Which occupied and virtual blocks of T1 and T2 matter: 6 electrons in 5 orbitals of allylamine with its C2–H7 bond stretched to 1.90 Å

Allylamine (C₃H₇N, SMILES C=CCN, with its heavy atoms numbered from the left), with its C2–H7 bond stretched from 1.08 to 1.90 Å. Bond lengths in Å: C2–C3 1.50. We keep 6 electrons in 5 localized RHF/6-31G* orbitals, and freeze the other 26. Filled in the mean field: 1 = σ(C2–C3), 2 = σ(C2–H7), 3 = sp(N). Empty: 4 = σ*(C2–H7), 5 = σ*(C2–C3).

H = Σ h_pq E_pq + ½ Σ (pq|rs)(E_pq E_rs − δ_qr E_ps), where E_pq = a_p†a_q + b_p†b_q, and a and b annihilate up and down electrons. Our bounds are for this finite model, defined by these rounded integrals, with h_pq = h_qp, (pq|rs) = (qp|rs) = (rs|pq) and all others zero. Repulsion integrals under 6 were replaced by their mean field. All energies are in millihartree.
h11 = −2654, h22 = −1888, h33 = −2016, h44 = −1702, h55 = −1642, h12 = −68, h13 = 44, h14 = −22, h15 = −69, h23 = 2, h24 = −251, h25 = −71, h35 = −26, h45 = −71
(11|11) = 720, (11|22) = 334, (11|33) = 251, (11|44) = 392, (11|55) = 642, (22|22) = 480, (22|33) = 169, (22|44) = 482, (22|55) = 320, (33|33) = 708, (33|44) = 173, (33|55) = 269, (44|44) = 531, (44|55) = 379, (55|55) = 630
(12|12) = 17, (14|14) = 24, (15|15) = 149, (24|24) = 160, (25|25) = 15, (35|35) = 9, (45|45) = 23
(11|12) = −12, (11|13) = 10, (11|14) = −20, (11|15) = 21, (11|24) = 121, (11|25) = 37, (11|35) = 31, (11|45) = −11, (22|12) = 26, (22|13) = 6, (22|14) = 26, (22|15) = 59, (22|24) = −12, (22|25) = −10, (22|35) = 13, (22|45) = 11, (33|13) = −7, (33|15) = −35, (33|24) = 19, (33|25) = 14, (33|35) = −48, (44|12) = 23, (44|13) = 10, (44|14) = 21, (44|15) = 87, (44|24) = 25, (44|25) = −10, (44|35) = 17, (55|12) = −13, (55|13) = 6, (55|14) = −18, (55|15) = −7, (55|24) = 115, (55|25) = 34, (55|35) = 28, (55|45) = −14
(12|14) = 19, (12|15) = 21, (12|24) = 11, (12|45) = 12, (13|15) = 13, (14|15) = 7, (14|25) = 8, (14|45) = 18, (15|24) = 42, (15|25) = −14, (15|45) = −12, (24|25) = 13, (24|35) = 8, (24|45) = −18, (25|45) = 12

We want the energy E of the lowest singlet to within 0.05, using only some blocks of the three-index conditions. A block takes each factor from one class of the mean field's orbitals: occupied (o), {1,2,3}; virtual (v), {4,5}. The variational 2-RDM (two-electron reduced density matrix) lower bound, or bootstrap, is a semidefinite program. Its unknowns are the one- and two-body moments (expectation values), and it minimizes ⟨H⟩ under conditions that the true state meets. The moments that it finds, the minimizer, need not be those of any state. They can be taken real, and averaged over spin rotations. We start with the sum rules ⟨N⟩ = 6, ⟨E_pq N⟩ = 6⟨E_pq⟩ and ⟨S²⟩ = 0, and with ⟨O†O⟩ ≥ 0 for every O that removes two electrons (the P condition), adds two (Q) or moves one (G). At each step we try further conditions, shortlist them, and from that list keep the cheapest that meets the target, or else the cheapest that gains at least nine tenths as much as the best. A new block can be a matrix of its own, or share one with other blocks, which adds the entries between them. If it joins the last matrix that we kept, we count only the rise in cost.

For orbital 1, say, α1 = a1†a1, β1 = b1†b1, α1′ = 1 − α1, n1 = E11, m1 = 2 − n1, S1 is its spin, and z1 and d1 project on zero and double occupation. A configuration lists the number of electrons in each orbital. The upper bound comes from a trial state, here the lowest singlet eigenvector, at −8280.010. Its main configurations, with their weights rounded down, are 22200 93.6%, 20220 5.2%, 02202 0.55%, 20211 0.16%, 11211 0.13%, 21210 0.08%. Numbers are computed in floating point unless they are called proved. Proved bounds are rounded outwards. Unproved energies and gains can be off by 1 in their last digit, as we round them so that they add up. Working uses the printed numbers, an expectation value given without working uses the unrounded moments, and a 0 may be a small number rounded.

Step 1. P, Q and G give −8280.945, which leaves a gap of 0.935. We show a few of the moments, rounded, in units of 10⁻⁴. We mostly pick ones that differ a lot from the trial state's, or that a test below depends on.
moment | meaning | trial state | minimizer
z1 | σ(C2–C3) empty | 61 | 67
m1m2 | holes in σ(C2–C3) times holes in σ(C2–H7) | 31 | 67
m1n4 | holes in σ(C2–C3) times electrons in σ*(C2–H7) | 36 | 75
S1·S4 | spin correlation of σ(C2–C3) and σ*(C2–H7) | 3 | 7
E41² | a pair from σ(C2–C3) to σ*(C2–H7) | −199 | −418
E21E54 | electrons from σ(C2–C3) to σ(C2–H7) and from σ*(C2–H7) to σ*(C2–C3) | −164 | −249
E41E52 | electrons from σ(C2–C3) to σ*(C2–H7) and from σ(C2–H7) to σ*(C2–C3) | 71 | −122
Against the trial state, the minimizer changes the terms of H that move no electrons by +1.17. Among the others, it saves most on moving two electrons from σ(C2–C3) and σ(C2–H7) to σ*(C2–H7) and σ*(C2–C3) (−0.89), then a pair from σ(C2–C3) to σ*(C2–H7) (−0.52), then a pair from σ(C2–C3) to σ*(C2–C3) (−0.52).

To find the numbered tests, we scan thousands of simple three-index inequalities at the minimizer, and pick a few that it breaks, favouring short ones with a large estimated gain.

Erdahl's T2 condition is ⟨O†O + OO†⟩ ≥ 0 for any sum O of products of a creator followed by two annihilators. The three-body terms cancel. T2′ extends T2 by letting each of its two squares add its own single annihilators, on any of the same orbitals, to O.
(1) This tests the amplitude for moving two electrons from σ(C2–C3) and σ*(C2–H7) to σ(C2–H7) and σ*(C2–C3) with the T2′ operators u = a1E14, v = m1a4 and w = E15a2, writing (u,v) for ⟨u†v + vu†⟩.
(u,u) = ⟨m1 − z1 − 2 S1·S4⟩ = 147 − 67 − 2(7) = 66
(v,v) = ⟨m1 + 2 z1⟩ = 147 + 2(67) = 281
(w,w) = ⟨m2 − ½ m1m2 + ½ m1n5 − ½ m2n5 − 2 S1·S5⟩ = 1134 − ½(67) + ½(275) − ½(101) − 2(−9) = 1205.5
(u,v) = ⟨½ m1 + z1⟩ = ½(147) + 67 = 140.5
(u,w) = ⟨½ E21E54⟩ = ½(−249) = −124.5
(v,w) = ⟨−½ E51E24⟩ = −½(216) = −108
For O = 17u − 8v + w, (O,O) = 289(66) + 64(281) + 1205.5 − 272(140.5) + 34(−124.5) − 16(−108) = −2457.5, which is impossible. The trial state gives 2137.

(2) This tests the amplitude for moving two electrons from σ(C2–C3) and σ*(C2–H7) to σ(C2–H7) and σ*(C2–C3) with the T2 operators u = b1†a1a5, v = b1†a2a4 and w = b2†a1a4.
(u,u) = ⟨α1β1′α5 + α1′β1α5′⟩ = ⟨½ m1 − z1 + ⅔ S1·S5⟩ = ½(147) − 67 + ⅔(−9) = 0.5
(v,v) = ⟨β1′α2α4 + β1α2′α4′⟩ = ⟨½ m2 − ¼ m1m2 + ¼ m1n4 − ¼ m2n4 + ⅓ S1·S2 + ⅓ S1·S4 + ⅓ S2·S4⟩ = ½(1134) − ¼(67) + ¼(75) − ¼(2215) + ⅓(−9) + ⅓(7) + ⅓(−14) ≈ 9.9
(w,w) = ⟨α1β2′α4 + α1′β2α4′⟩ = ⟨½ m1 − ¼ m1m2 − ¼ m1n4 + ¼ m2n4 + ⅓ S1·S2 + ⅓ S1·S4 + ⅓ S2·S4⟩ = ½(147) − ¼(67) − ¼(75) + ¼(2215) + ⅓(−9) + ⅓(7) + ⅓(−14) ≈ 586
(u,v) = ⟨a1†a5†a4a2⟩ = ⟨⅙ E12E54 − ⅙ E52E14⟩ = ⅙(−8) − ⅙(−10) ≈ 0.3
(u,w) = ⟨−a5†b2†b1a4⟩ = ⟨−⅓ E21E54 − ⅙ E51E24⟩ = −⅓(−249) − ⅙(216) = 47
(v,w) = ⟨−a2†b2†b1a1⟩ = ⟨−½ E21²⟩ = −½(109) = −54.5
For O = 10u − 4v − w, (O,O) = 100(0.5) + 16(9.9) + 586 − 80(0.3) − 20(47) + 8(−54.5) ≈ −606, which is impossible. The trial state gives 315.

T1 is like T2, but for products of three annihilators.
A condition's cost is its number of Lagrange multipliers: one for an equation or inequality, and r(r + 1)/2 for each spin block with r rows, which makes 1000 for P, Q and G. Its least eigenvalue is that of its matrix at the current minimizer, in the moments' units, with a row for each distinct product of operators. Its gain is the rise in the bound when we add it and solve again.
condition | cost | least eigenvalue | gain
T1 on ooo | 37 | 9372 | 0.000
T1 on oov | 192 | −9.5 | 0.428
T1 on ovv | 84 | −6.2 | 0.188
T1 on vvv | 3 | 9383 | 0.000
T2 on o†oo | 423 | 0.22 | 0.000
T2 on o†ov | 837 | −12 | 0.437
T2 on o†vv | 84 | 9373 | 0.000
T2 on v†oo | 192 | 9365 | 0.000
T2 on v†ov | 378 | −8.9 | 0.196
T2 on v†vv | 39 | 1.5 | 0.000
We keep T1 on oov, and the gap falls to 0.507.

Step 2. The unit is now 10⁻⁵.
moment | meaning | trial state | minimizer
m1m2 | holes in σ(C2–C3) times holes in σ(C2–H7) | 312 | 538
m1n4 | holes in σ(C2–C3) times electrons in σ*(C2–H7) | 363 | 603
m2n4 | holes in σ(C2–H7) times electrons in σ*(C2–H7) | 21852 | 22105
E41m1 | an electron from σ(C2–C3) to σ*(C2–H7), times holes in σ(C2–C3) | 34 | −18
E41E52 | electrons from σ(C2–C3) to σ*(C2–H7) and from σ(C2–H7) to σ*(C2–C3) | 706 | −204

(3) This tests the amplitude for moving two electrons from σ(C2–C3) and σ*(C2–C3) to σ*(C2–H7) with the T1 operators u = a1a2b5, v = a2a4b4 and w = a2a5b5.
(u,u) = ⟨α1α2β5 + α1′α2′β5′⟩ = ⟨½ n5 + ¼ m1m2 − ¼ m1n5 − ¼ m2n5 + ⅓ S1·S2 − ⅓ S1·S5 − ⅓ S2·S5⟩ = 42
(v,v) = ⟨α2α4β4 + α2′α4′β4′⟩ = ⟨½ m2 + d4 − ½ m2n4⟩ = 41
(w,w) = ⟨α2α5β5 + α2′α5′β5′⟩ = ⟨½ m2 + d5 − ½ m2n5⟩ = 5868
(u,v) = ⟨−a4†b4†b5a1⟩ = ⟨−½ E41E45⟩ = 37
(u,w) = ⟨a5†a1α2′ − a5†a1β5⟩ = ⟨−½ E51n5 + ⅙ E51m2 + ⅙ E52E21⟩ = −218
(v,w) = ⟨a5†b5†b4a4⟩ = ⟨½ E54²⟩ = 277
For O = 12u − 12v + w, (O,O) = 144(42) + 144(41) + 5868 − 288(37) + 24(−218) − 24(277) = −4716, which is impossible. The trial state gives 8561.

(4) This tests the amplitude for moving an electron from σ(C2–H7) to σ*(C2–C3) with the T2 operators u = b1†a1a2, v = b1†a1a5 and w = b4†a1a5.
(u,u) = ⟨α1β1′α2 + α1′β1α2′⟩ = ⟨½ m1 − z1 + ⅔ S1·S2⟩ = 39
(v,v) = ⟨α1β1′α5 + α1′β1α5′⟩ = ⟨½ m1 − z1 + ⅔ S1·S5⟩ = 36
(w,w) = ⟨α1β4′α5 + α1′β4α5′⟩ = ⟨½ n5 + ¼ m1n4 − ¼ m1n5 − ¼ n4n5 + ⅓ S1·S4 + ⅓ S1·S5 + ⅓ S4·S5⟩ = 43
(u,v) = ⟨−a5†a2α1′ + a5†a2β1′⟩ = ⟨⅙ E52m1 − ⅓ E51E12⟩ = 30
(u,w) = ⟨−a5†b1†b4a2⟩ = ⟨−⅙ E12E54 − ⅓ E52E14⟩ = 27
(v,w) = ⟨b4†b1α1′ − b4†b1α5⟩ = ⟨½ E41m1 − ⅓ E41n5 − ⅙ E51E45⟩ = −24
For O = u − v − w, (O,O) = 39 + 36 + 43 − 2(30) − 2(27) + 2(−24) = −44, which is impossible. The trial state gives 37.

From here on we list a block on its own only if its least eigenvalue is negative, and among the six lowest for single blocks. We try only a few shared matrices: up to five that add a block to the last matrix that we kept and, from step 3, up to two that pair new blocks of the other type, T1 or T2. Where there are more to choose from, we compare their least eigenvalues, and favour low ones. We solve with 12 conditions, and list 6.
condition | cost | least eigenvalue | gain
T1 on ovv | 84 | −22 | 0.007
T2 on o†ov | 837 | −3.0 | 0.010
T2 on v†ov | 378 | −22 | 0.008
T1 on oov and ooo in one matrix | 187 | −35 | 0.043
T1 on oov and ovv in one matrix | 318 | −84 | 0.212
T1 on oov and vvv in one matrix | 39 | −45 | 0.091
The last addition has cut the gain of T1 on ovv from 0.188 to 0.007. We keep T1 on oov and ovv in one matrix, and the gap falls to 0.295.

Step 3. The unit is now 10⁻⁴.
moment | meaning | trial state | minimizer
m1m2 | holes in σ(C2–C3) times holes in σ(C2–H7) | 31 | 45
m1n4 | holes in σ(C2–C3) times electrons in σ*(C2–H7) | 36 | 49
n4n5 | electrons in σ*(C2–H7) times electrons in σ*(C2–C3) | 48 | 62
E42² | a pair from σ(C2–H7) to σ*(C2–H7) | −4475 | −4493
E41E52 | electrons from σ(C2–C3) to σ*(C2–H7) and from σ(C2–H7) to σ*(C2–C3) | 71 | −25

We solve with 12 conditions, and list 5.
condition | cost | least eigenvalue | gain
T2 on o†ov | 837 | −0.11 | 0.001
T1 on oov, ovv and ooo in one matrix | 286 | −5.8 | 0.208
T1 on oov, ovv and vvv in one matrix | 63 | −5.5 | 0.178
T2 on o†ov and v†oo in one matrix | 1785 | −4.3 | 0.111
T2 on o†vv and v†ov in one matrix | 786 | −4.0 | 0.083
We keep T1 on oov, ovv and ooo in one matrix, and the gap falls to 0.087.

Step 4. The unit is now 10⁻⁵.
moment | meaning | trial state | minimizer
m3 | holes in sp(N) | 17 | 26
m1m2 | holes in σ(C2–C3) times holes in σ(C2–H7) | 312 | 271
m1n4 | holes in σ(C2–C3) times electrons in σ*(C2–H7) | 363 | 328
E42E53 | electrons from σ(C2–H7) to σ*(C2–H7) and from sp(N) to σ*(C2–C3) | −1967 | −2312
E51E42 | electrons from σ(C2–C3) to σ*(C2–C3) and from σ(C2–H7) to σ*(C2–H7) | −6468 | −6613
Against the trial state, the minimizer changes the terms of H that move no electrons by +0.139. Among the others, it saves most on moving two electrons from σ(C2–C3) and σ(C2–H7) to σ*(C2–H7) and σ*(C2–C3) (−0.111), then two electrons from σ(C2–H7) and sp(N) to σ*(C2–H7) and σ*(C2–C3) (−0.055), then a pair from σ(C2–H7) to σ*(C2–H7) (−0.049).

We solve with 10 conditions, and list 3.
condition | cost | least eigenvalue | gain
T1 on oov, ovv, ooo and vvv in one matrix | 79 | −7.9 | 0.017
T2 on o†ov and v†oo in one matrix | 1785 | −3.3 | 0.005
T2 on o†ov and v†ov in one matrix | 2295 | −0.61 | 0.004
We keep T1 on oov, ovv, ooo and vvv in one matrix, and the gap falls to 0.070.

In one more step we solve with 8 conditions, but the one that we would keep narrows the gap by only 3%. We stop without it.

These four additions cost 875, and fall short of the target. For comparison, P, Q and G would leave 0.070 with all of T1 at a cost of 875, or 0.000 with all of T2′ at a cost of 10455.

For the conditions that we kept, the Lagrange multipliers write H as a constant plus terms with nonnegative expectation values (a sum-of-squares certificate, too long to print). Rounding them and the trial state, checking in exact arithmetic and rounding the result outwards proves −8280.081 ≤ E ≤ −8280.010.
Evaluating the certificate in the trial state shows where the remaining gap is, rounded so as to add up: 0.010 in Q, 0.031 in G and 0.029 in T1 on oov, ovv, ooo and vvv in one matrix. The other condition has under 0.001.